Casimir inequalities for the spin-(½, ½, 1, ½, ½) Heisenberg chain of linked pentagons

Each cell n ∈ ℤ has spins aₙ, bₙ, cₙ, dₙ and fₙ of lengths ½, ½, 1, ½ and ½ (ħ = 1), and

H = Σₙ [2 (aₙ·bₙ + bₙ·dₙ + dₙ·fₙ + aₙ·cₙ + cₙ·fₙ) + 3 fₙ·aₙ₊₁].

Bound the ground-state energy per cell, e, in exact rationals by adding angular momenta.

Bounds and percentage ranges are rounded outwards (lower ends down, upper ends up), but a fraction's decimal after ≈ is rounded to the nearest. The gap and percentages come from the printed bounds.

Averaged over n, let x = ⟨aₙ·bₙ + dₙ·fₙ⟩/2, y = ⟨bₙ·dₙ⟩, z = ⟨aₙ·cₙ + cₙ·fₙ⟩/2 and u = ⟨fₙ·aₙ₊₁⟩, so that e = 4x + 2y + 4z + 3u. A block here is two groups of spins, with one coupling inside each and one between them. The pairs in a group of total length A add up to [A(A + 1) − Σs(s + 1)]/2, and groups of lengths A ≥ B have a scalar product in [−B(A + 1), AB]. A block's lowest level, averaged over its images under the lattice's symmetries, is a linear inequality on the means, and a linear program combines these.

Single bonds give x ≥ −3/4, y ≥ −3/4, z ≥ −1 and u ≥ −3/4, so e ≥ −3 − 3/2 − 4 − 9/4 = −43/4 = −10.75.

Blocks of three spins:
- b₁·(a₁ + d₁) ≥ −½×(1 + 1), so x + y ≥ −1 (the last optimum had −3/2).
- a₁·(b₁ + c₁) ≥ −½×(3/2 + 1), so x + z ≥ −5/4 (was −7/4).
- f₁·(d₁ + a₂) ≥ −½×(1 + 1), so x + u ≥ −1 (was −3/2).
- f₁·(c₁ + a₂) ≥ −½×(3/2 + 1), so z + u ≥ −5/4 (was −7/4).
Then e = 2(x + y) + (3/2)(x + z) + (1/2)(x + u) + (5/2)(z + u) ≥ −2 − 15/8 − 1/2 − 25/8 = −15/2 = −7.5. An optimal point is x = −1/2, y = −1/2, z = −3/4, u = −1/2.

Blocks of four spins:
- f₁·(c₁ + d₁ + a₂) ≥ −½×(2 + 1), so x + z + u ≥ −3/2 (was −7/4).
Then e = 2(x + y) + (x + z) + (x + z + u) + 2(z + u) ≥ −2 − 5/4 − 3/2 − 5/2 = −29/4 = −7.25. An optimal point is x = −1/4, y = −3/4, z = −1, u = −1/4. Such blocks of five or six gain nothing in x, y, z and u alone.

Bring in the uncoupled p = ⟨bₙ·cₙ + cₙ·dₙ⟩/2, q = ⟨dₙ·aₙ₊₁ + fₙ·bₙ₊₁⟩/2 and r = ⟨cₙ·aₙ₊₁ + fₙ·cₙ₊₁⟩/2, which must cancel in the end:
- With c₁ + d₁ + a₂ of length 0, 1 or 2, 4 f₁·(c₁ + d₁ + a₂) + c₁·d₁ + c₁·a₂ + d₁·a₂ is at least 0 − 7/4 = −7/4, −4 − 3/4 = −19/4 or −6 + 5/4 = −19/4, so 4x + 4z + 4u + p + q + r ≥ −19/4.
- With b₁ + c₁ of length ½ or 3/2, 3 a₁·(b₁ + c₁) + b₁·c₁ is at least −9/4 − 1 = −13/4 or −15/4 + 1/2 = −13/4, so 3x + 3z + p ≥ −13/4.
- With b₁ + d₁ of length 0 or 1, −c₁·(b₁ + d₁) + b₁·d₁ is at least 0 − 3/4 = −3/4 or −1 + 1/4 = −3/4, so y − 2p ≥ −3/4.
- With c₁ + d₁ of length ½ or 3/2, −3 a₂·(c₁ + d₁) + c₁·d₁ is at least −3/4 − 1 = −7/4 or −9/4 + 1/2 = −7/4, so p − 3q − 3r ≥ −7/4.
Then e = (3/4)(4x + 4z + 4u + p + q + r) + (1/3)(3x + 3z + p) + (4/3)y + (2/3)(y − 2p) + (1/4)(p − 3q − 3r) ≥ −57/16 − 13/12 − 1 − 1/2 − 7/16 = −79/12 ≈ −6.5833. An optimal point is x = −1/12, y = −3/4, z = −1, u = −1/4, p = 0, q = 1/12, r = 1/2.

All two-group blocks of up to six among seven consecutive spins (ordered a₁, b₁, c₁, d₁, f₁, a₂, …), with 18 unknowns, give e ≥ −1577/240 ≈ −6.5708 from 12 inequalities, a separate certificate that is not printed. The uncoupled p, q and r were picked with hindsight, by trying subsets of the means in this program's certificate.

From above, take products of blocks in which two groups at full length are coupled to their least total spin. The projection theorem gives the moments, and a bond between blocks has their product. Periods of 1 and 2 cells were searched.
- Single spins, repeated every two cells: point a₁, d₁, f₁, b₂, c₂ up and b₁, c₁, a₂, d₂, f₂ down. Then x = (−2×1/4 + 2×1/4)/4 = 0, y = −1/4, z = −1/2 and u = −1/4, so e ≤ −13/4 = −3.25.
- Pairs, repeated every two cells: couple c₁ with a₁ to total spin ½, pointing up, so that ⟨a₁·c₁⟩ = −1, ⟨cᶻ₁⟩ = 2/3 and ⟨aᶻ₁⟩ = −1/6; likewise c₂ with f₂, pointing down; couple b₁ with d₁ to a singlet, so that ⟨b₁·d₁⟩ = −3/4; likewise f₁ with a₂; likewise b₂ with d₂. Then x = 0, y = −3/4, z = (−2×1 + 2×0)/4 = −1/2 and u = (−3/4 − 1/36)/2 = −7/18, so e ≤ −14/3 ≈ −4.6667.
- Up to five spins, repeated every cell: couple a₁ + f₁ (spin 1) with c₁ to a singlet, so that, for example, ⟨a₁·c₁⟩ = −1; couple b₁ with d₁ to a singlet, so that ⟨b₁·d₁⟩ = −3/4. Then x = 0, y = −3/4, z = −1 and u = 0, so e ≤ −11/2 = −5.5.

Numerically, weighted clusters of 11 spins certify e ≥ −6.147 (0.2 s for the best cluster tried), and a matrix-product state of bond dimension 32 certifies e ≤ −6.091 (0.9 s). The gap between the rational bounds −1577/240 (from all two-group blocks) and −11/2 is 1.07, about 18% of |e| ≈ 6.091. By the numerical bounds, the rational lower bound's own error is 39 to 45% of that gap.

The matrix-product state has x = −0.084, y = −0.723, z = −0.848, u = −0.306, p = −0.020, q = 0.038 and r = 0.312 (uncertified). Its excess over −79/12 is the sum of each inequality's slack times its multiplier:

inequality | slack | multiplier | product
4x + 4z + 4u + p + q + r ≥ −19/4 | 0.128 | 3/4 | 0.096
3x + 3z + p ≥ −13/4 | 0.434 | 1/3 | 0.145
y ≥ −3/4 | 0.027 | 4/3 | 0.036
y − 2p ≥ −3/4 | 0.067 | 2/3 | 0.045
p − 3q − 3r ≥ −7/4 | 0.680 | 1/4 | 0.170

These products, from the rounded means, add up to 0.492.

With coupling J on the u bonds, e = 4x + 2y + 4z + Ju. Leaving out the uncoupled pairs, the inequalities above give:

J | optimal x, y, z, u | e ≥
0 to 4 | −1/4, −3/4, −1, −1/4 | −13/2 − (1/4)J
4 to 8 | −1/4, −3/4, −1/2, −3/4 | −9/2 − (3/4)J